Width of the first band of the optical superlattice 3 cos 2x + 4 cos 4x

An atom on the infinite line has H = −d²/dx² + V with V = 3 cos 2x + 4 cos 4x, of period π, in recoil units. Bound the width of band 1, counting the lowest as 1.

Bounds are rounded outwards (lower ones down, upper ones up). Percentages, and bounds on the width for this V, come from the printed numbers.

V is even, so by Floquet theory gap n lies between the levels aₙ and bₙ that grow out of cos nx and sin nx. Band 1 runs from a₀ to min(a₁, b₁), and bounding all three as below shows that these are a₀ and b₁. Subdividing the period proves V ≥ v = −4.29, against −7 from the amplitudes alone.

a₀ is the lowest level among 1, cos 2x, cos 4x, …, where
V × 1 = 3 cos 2x + 4 cos 4x
V cos 2x = 1.5 + 2 cos 2x + 1.5 cos 4x + 2 cos 6x
V cos 4x = 2 + 1.5 cos 2x + 1.5 cos 6x + 2 cos 8x
Twice the mean of f(H − E)g, for f and g up to cos 4x, is the matrix

  [−2E, 3, 4]
  [3, 6 − E, 1.5]
  [4, 1.5, 16 − E]

At E = −0.982 its pivots in Gaussian elimination (exact in sign) are 1.96, 2.40 and −0.0214. As one is negative, min–max gives a₀ < −0.982. On the omitted waves H − E ≥ q² + v − E, where q ≥ 6 is the wave number. So the Schur complement is at least the matrix minus Σ uuᵀ/(q² + v − E), with u each wave's column of couplings. For the lower bound take E = −1.001:

omitted | u | denominator
cos 6x | (0, 2, 1.5) | 36 − 4.29 + 1.001 = 32.711
cos 8x | (0, 0, 2) | 64 − 4.29 + 1.001 = 60.711

The entries that change are
(2, 2): 7.001 − 4/32.711 ≈ 6.8787
(2, 3): 1.5 − 3/32.711 ≈ 1.4083
(3, 3): 17.001 − 2.25/32.711 − 4/60.711 ≈ 16.8663

The pivots become 2.00, 2.38 and 0.0506. As none is negative, a₀ ≥ −1.001.

b₁ is the lowest level among sin x, sin 3x, sin 5x, …, where
V sin x = −1.5 sin x − 0.5 sin 3x + 2 sin 5x
V sin 3x = −0.5 sin x + 1.5 sin 5x + 2 sin 7x
V sin 5x = 2 sin x + 1.5 sin 3x + 1.5 sin 7x + 2 sin 9x
Up to sin 5x the matrix is

  [−0.5 − E, −0.5, 2]
  [−0.5, 9 − E, 1.5]
  [2, 1.5, 25 − E]

At E = −0.695 its pivots are 0.195, 8.41 and −0.0399. As one is negative, b₁ < −0.695. For the lower bound take E = −0.696:

omitted | u | denominator
sin 7x | (0, 2, 1.5) | 49 − 4.29 + 0.696 = 45.406
sin 9x | (0, 0, 2) | 81 − 4.29 + 0.696 = 77.406

The entries that change are
(2, 2): 9.696 − 4/45.406 ≈ 9.6079
(2, 3): 1.5 − 3/45.406 ≈ 1.4339
(3, 3): 25.696 − 2.25/45.406 − 4/77.406 ≈ 25.5948

The pivots become 0.196, 8.33 and 0.0598. As none is negative, b₁ ≥ −0.696.

So 0.286 ≤ b₁ − a₀ ≤ 0.306. With other numbers of waves in each sector:

waves | a₀ | b₁ | uncertainty/width | time
1 | [−2.6, 0.1] | [−0.74, −0.49] | 976% | 2 ms
2 | [−1.10, −0.67] | [−0.73, −0.52] | 212% | 2 ms
3 | [−1.001, −0.982] | [−0.69561, −0.69526] | 6.4% | 3 ms
4 | [−0.9979, −0.9968] | [−0.69561, −0.69526] | 0.48% | 2 ms
5 | [−0.997808, −0.997786] | [−0.69558708, −0.69558692] | 0.0073% | 2 ms
6 | [−0.99780675, −0.99780640] | [−0.69558708, −0.69558698] | 0.00015% | 2 ms

The width therefore lies in [0.30221932, 0.30221977], about 30% of the free value 1 − 0. Against b₁ ≈ −0.69558707 (from a more precise calculation), the upper bound from three waves, −0.69526234, is 0.00032473 too high and the lower one, −0.69560405, is 0.00001698 too low. Using the smallest denominator throughout would leave it 0.00025805 too low. Aronszajn's projection of V − v on the same waves leaves it 0.00000884 too low.

A band's Wannier function is centred on x = 0 if its two edges have the same parity, and on π/2 otherwise (Kohn, Zak). Certified with up to 24 waves, and rounded outwards:

band | bottom | top | centre
1 | a₀ ≥ −1.00 | b₁ ≤ −0.69 | π/2
2 | a₁ ≥ 0.89 | b₂ ≤ 1.75 | π/2
3 | a₂ ≥ 6.09 | b₃ ≤ 8.83 | π/2

Changing one amplitude:

amplitude of cos 4x | width of band 1
−4 | [0.0908, 0.0909]
0 | [0.203, 0.204]
2 | [0.263, 0.264]
4 | [0.302, 0.303]
8 | [0.290, 0.291]
12 | [0.219, 0.220]